28 particles with the Yukawa repulsion exp(−2r)/r in a periodic 2D cell

28 identical classical particles lie in a periodic cell of area 28, which is a 1 : √3 rectangle. They and their images interact by v(r) = exp(−2r)/r. Enclose e₀, the least value of the energy per particle e.

Bounds, including those on the frustration, are rounded outwards (lower ones down, upper ones up). Gaps come from the printed bounds.

The edges are 4.021, 6.964, and the wave exp(2πik·x) with indices (n₁ n₂) has k² = q/48.497, where q = 3n₁² + n₂². Take Ewald's split v = s + w with s = ∫ exp(−τr²) exp(−1/τ) dτ/√(πτ) over τ > π, and let a hat denote the Fourier transform. Then e = b + ½ Σ s(r) + ½ Σ m ŵ(k). The first sum is over a particle's partners and images, averaged over particles, and the second over k ≠ 0, with m = |Σ exp(2πik·x)|²/784. The constant is b = [ŵ(0) − w(0)]/2 = 0.36505. Both sums are nonnegative, so e₀ ≥ 0.3650.

A Bravais lattice fits if its reciprocal basis has integer indices with determinant ±28. The best found are:
basis | q | first three r (partners) | ½ Σ s | ½ Σ m ŵ | e, at most
(0 7) (4 3) | 49, 57 | 1.005 (2), 1.084 (2), 1.149 (2) | 0.016374 | 0.014249 | 0.39568
(4 0) (2 7) | 48, 61 | 0.995 (2), 1.122 (4), 1.799 (4) | 0.01660 | 0.01443 | 0.39608
(0 7) (4 2) | 49, 52 | 1.005 (2), 1.035 (2), 1.227 (2) | 0.017412 | 0.015099 | 0.39757
(4 0) (1 7) | 48, 52 | 0.995 (2), 1.035 (2), 1.252 (2) | 0.017945 | 0.015531 | 0.39853
None of 304 numerical descents beats the first.

Following Delsarte and Yudin, move a function g(x) = Σ g_k cos(2πk·x)/28 from the first sum to the second. Both stay nonnegative if g lies below s summed over images and g_k ≥ −ŵ(k), and the bound rises by [g₀ − g(0)]/2. Linear programs find g, and Taylor bounds on boxes prove the inequality. Gaps are relative to the 0.0306 between b and the upper bound. Unused waves have g_k = 0, so their ½ Σ m ŵ is dropped, which is listed for the best trial on the same scale. The relaxed (dual) optimum can give an unused wave an impossible m ≤ −0.002, and the first with k² < 5.5 is named.
q up to | waves | lower bound | gap | dropped | violated | seconds
16 | 32 | 0.3690 | 87% | 47% | m(1 4) = −0.34 | 0.1
31 | 60 | 0.3779 | 58% | 47% | m(0 6) = −0.35 | 0.3
52 | 102 | 0.3839 | 38% | 21% | m(5 0) = −0.27 | 0.4
108 | 192 | 0.39389 | 5.8% | under 0.1% | m(6 1) = −0.083 | 0.3
163 | 298 | 0.39439 | 4.2% | under 0.1% | m(0 13) = −0.20 | 0.9
244 | 444 | 0.39441 | 4.2% | under 0.1% | m(7 10) = −0.058 | 0.9
So 0.39441 ≤ e₀ ≤ 0.39568.

Some waves of the best certificate, with m averaged over those related by symmetry (uncertified; 0 means zero within the solvers' tolerance):
indices | number | q | k | ŵ | ŵ + g_k | m, relaxed | m, trial
(0 1) | 2 | 1 | 0.144 | 1.09 | 1.15 | 0 | 0
(1 0) | 2 | 3 | 0.249 | 0.771 | 0.815 | 0 | 0
(0 2) | 2 | 4 | 0.287 | 0.659 | 0.698 | 0 | 0
(0 6) | 2 | 36 | 0.862 | 0.0232 | 0.0107 | 0 | 0
(2 5) | 4 | 37 | 0.873 | 0.0213 | 0.00980 | 0 | 0
(1 6) | 4 | 39 | 0.897 | 0.0179 | 0.00767 | 0 | 0
(3 4) | 4 | 43 | 0.942 | 0.0128 | 0.0029 | 0 | 0
(2 6) | 4 | 48 | 0.995 | 0.00846 | 0.00057 | 0 | 0
(4 0) | 2 | 48 | 0.995 | 0.00846 | 6.6×10⁻⁶ | 0 | 0
(0 7) | 2 | 49 | 1.005 | 0.00780 | 0 | 0.18 | 1
(4 1) | 4 | 49 | 1.005 | 0.00780 | 0 | 0.076 | 0
(1 7) | 4 | 52 | 1.035 | 0.00611 | 0 | 0.16 | 0
(3 5) | 4 | 52 | 1.035 | 0.00611 | 0 | 0.21 | 0
(4 2) | 4 | 52 | 1.035 | 0.00611 | 0 | 0.089 | 0
(4 3) | 4 | 57 | 1.084 | 0.00409 | 0 | 0.35 | 0.50
(2 7) | 4 | 61 | 1.122 | 0.00298 | 0 | 0.11 | 0
(3 6) | 4 | 63 | 1.140 | 0.00255 | 0 | 0.10 | 0
(0 8) | 2 | 64 | 1.149 | 0.00236 | 0 | 0.20 | 0
(4 4) | 4 | 64 | 1.149 | 0.00236 | 0 | 0.15 | 0.50
(1 8) | 4 | 67 | 1.175 | 0.00186 | 0 | 0.089 | 0
(4 10) | 4 | 148 | 1.747 | 4.81×10⁻⁶ | 0.00019 | 0 | 0.50
Over all waves, and from unrounded values, the trial's ½ Σ (ŵ + g_k) m is 16% of the gap, with 15% from (4 10), and its pairs' s − g is the rest.

The infinite triangular crystal has e = 0.393543. This cell provably frustrates it, by between 0.00086 and 0.0022 per particle.